The 2pπ level of ClNa²⁷⁺ at R = 0.25 bohr

An electron in ℝ³ has H = −½Δ − 17/r_A − 11/r_B in atomic units, with A and B fixed 0.25 apart. In ξ = (r_A+r_B)/0.25 and η = (r_B−r_A)/0.25, 2pπ has axial angular momentum m = 1, no node in ξ and no node in η. We enclose the 2pπ eigenvalue E.

Bounds are rounded outwards (lower ones down, upper ones up). Gaps and percentages come from the printed numbers, unless stated otherwise.

At R = 0 the level is the 2p state of charge 28, at −98. At large R, 2pπ becomes A's n = 2 parabolic state with n₁ = 0, n₂ = 0, at −289/8.

With E = −32p², 2r_Ar_B(H−E) splits into
X = −∂(ξ²−1)∂ + 1/(ξ²−1) + p²(ξ²−1) − 7ξ on ξ > 1 and Y = −∂(1−η²)∂ + 1/(1−η²) + p²(1−η²) − 1.5η on |η| < 1.
Let α be X's lowest eigenvalue, and β Y's lowest. Both grow with p, and they cancel at the p of 2pπ. So any p and λ with α ≥ λ ≥ −β prove E ≥ −32p², and the reverse inequalities prove the reverse.

For a lower bound take p = 1.52 and λ = −3.65, and put ν = 7/2p = 175/76 and x = 3.04(ξ−1). Expand in Laguerre functions, f = √x e^(−x/2) Σ cₖLₖ⁽¹⁾(x), whose squared norms go as the binomials C(k+1,1). X is the diagonal 6.08(k+1) − ν(ν−1) − 7, plus D†D with D = x d/dx + x/2 − 99/76, minus 1.52/(x+6.08). D†D is a sum of squares that link neighbouring k. The last term is −1/4 plus more squares, since f²x/(x+6.08) is the minimum of (f−d)² + xd²/6.08 over a second series d with coefficients dₖ. Dropping the squares that reach k ≥ 2 can only lower X + 3.65. It leaves a diagonal tail ≥ 11.6 and this form, exact in the proof and rounded here:
−0.5195c₀² + 11.12c₁² + (0.8026c₀ + 2c₁)² + 0.25(c₀ − d₀)² + 0.5(c₁ − d₁)² + 0.08224(d₀ − d₁)².
Gaussian elimination, here and below on the exact form, gives the pivots 0.332 (d₀), 0.187 (c₀), 0.541 (d₁), 1.81 (c₁). Each negative one counts an eigenvalue under λ, and with no negative pivot, α ≥ −3.65.

On series Σ (2l+1)uₗPₗ⁽¹⁾(η) of associated Legendre functions, Y − 3.65 has the form Σ C(l+1,2)[(2l+1)(l²+l−5.15)uₗ² + 1.5(l+2)(uₗ−uₗ₊₁)² + 2.3104(l+2)(l+3)(uₗ−uₗ₊₂)²/(2l+3)]. Dropping the squares that reach l ≥ 5 leaves a tail ≥ 24.85 and this symmetric 4×4 band matrix:
l | diagonal | to l+1 | to l+2 | pivot
1 | 0.5950 | −4.5 | −5.545 | 0.595
2 | 55.05 | −18 | −19.80 | 21.0
3 | 356.2 | −45 | – | 134
4 | 1401 | – | – | 1306
With no negative pivot, β ≥ 3.65 and E ≥ −32(1.52)² ≥ −73.94.

For an upper bound keep every square, but set the coefficients with k ≥ 2 or l ≥ 5 to zero, which can only raise α and β. At p = 1.51, λ = −3.7 and ν = 350/151, X + 3.7 gives
−0.5647c₀² + 10.95c₁² + (0.8179c₀ + 2c₁)² + 2(−0.1821c₁)² + 0.25(c₀ − d₀)² + 0.5(c₁ − d₁)² + 0.08278(d₀ − d₁)² + 0.2483d₁²,
which is about −0.0037 at (d₀, c₀, d₁, c₁) = (6, 8, 0, −1), so α < −3.7. Y − 3.7 gives Σ C(l+1,2)[(2l+1)(l²+l−5.2)uₗ² + 1.5(l+2)(uₗ−uₗ₊₁)² + 2.2801(l+2)(l+3)(uₗ−uₗ₊₂)²/(2l+3)], which is about −0.35 at (u₁, u₂, u₃, u₄) = (12, 1, 0, 0). So β < 3.7 and E < −72.96.

Keeping N Laguerre and L Legendre terms, and tuning p, gives these bounds on E. The spreads are the distances between the two bounds on α, and on β, at the true p.
N | L | α spread | β spread | lower | upper | gap/(−E) | time
0 | 0 | – | – | −130 | none | – | 6 ms
2 | 2 | 0.0008 | 2 | −101 | −73 | 38% | 7 ms
2 | 4 | 0.0008 | 0.005 | −73.479 | −73.417 | 0.084% | 7 ms
3 | 6 | 2×10⁻⁵ | 2×10⁻⁶ | −73.42096 | −73.42074 | 0.00030% | 8 ms
4 | 8 | 1×10⁻⁶ | 3×10⁻¹⁰ | −73.4208164 | −73.4208065 | 1.3×10⁻⁵% | 8 ms
5 | 8 | 8×10⁻⁸ | 3×10⁻¹⁰ | −73.42081056 | −73.42080976 | 1.1×10⁻⁶% | 7 ms
The first row, with no squares, solves 4p + 3.5/p − 12.25/p² = 6.75. With long cuts but one whole group of squares omitted, the bound is −100.0 without p²(1−η²) (36% too low), −87.5 without 1.5(1−η) (19% too low), −77.7 without D†D (5.8% too low) and −74.06 without the differences of the dₖ (0.87% too low).

Uncertified, the eigenfunctions of X and Y for 2pπ have ⟨ξ⟩ = 1.807, ⟨ξ²⟩ = 3.570, ⟨η⟩ = 0.183 and ⟨η²⟩ = 0.238. So ⟨1/r_A⟩ = 8(1.807 + 0.183)/(3.570 − 0.238) = 4.78, ⟨1/r_B⟩ = 8(1.807 − 0.183)/(3.570 − 0.238) = 3.90. Their unrounded values give ⟨−½Δ⟩ = 50.7 and, by the virial theorem, dE/dR = 91.

Stretching ClNa²⁷⁺ in 2pπ, cuts that reach a gap of 0.01% before rounding give:
R | p | N | L | E
0.12 | 0.79 | 3 | 4 | [−87.420, −87.412]
0.25 | 1.5 | 3 | 5 | [−73.422, −73.420]
0.4 | 2.2 | 2 | 6 | [−62.517, −62.515]
0.6 | 3.1 | 2 | 7 | [−54.179, −54.175]
1 | 4.8 | 2 | 9 | [−47.009, −47.004]
2 | 9.1 | 2 | 12 | [−41.606, −41.603]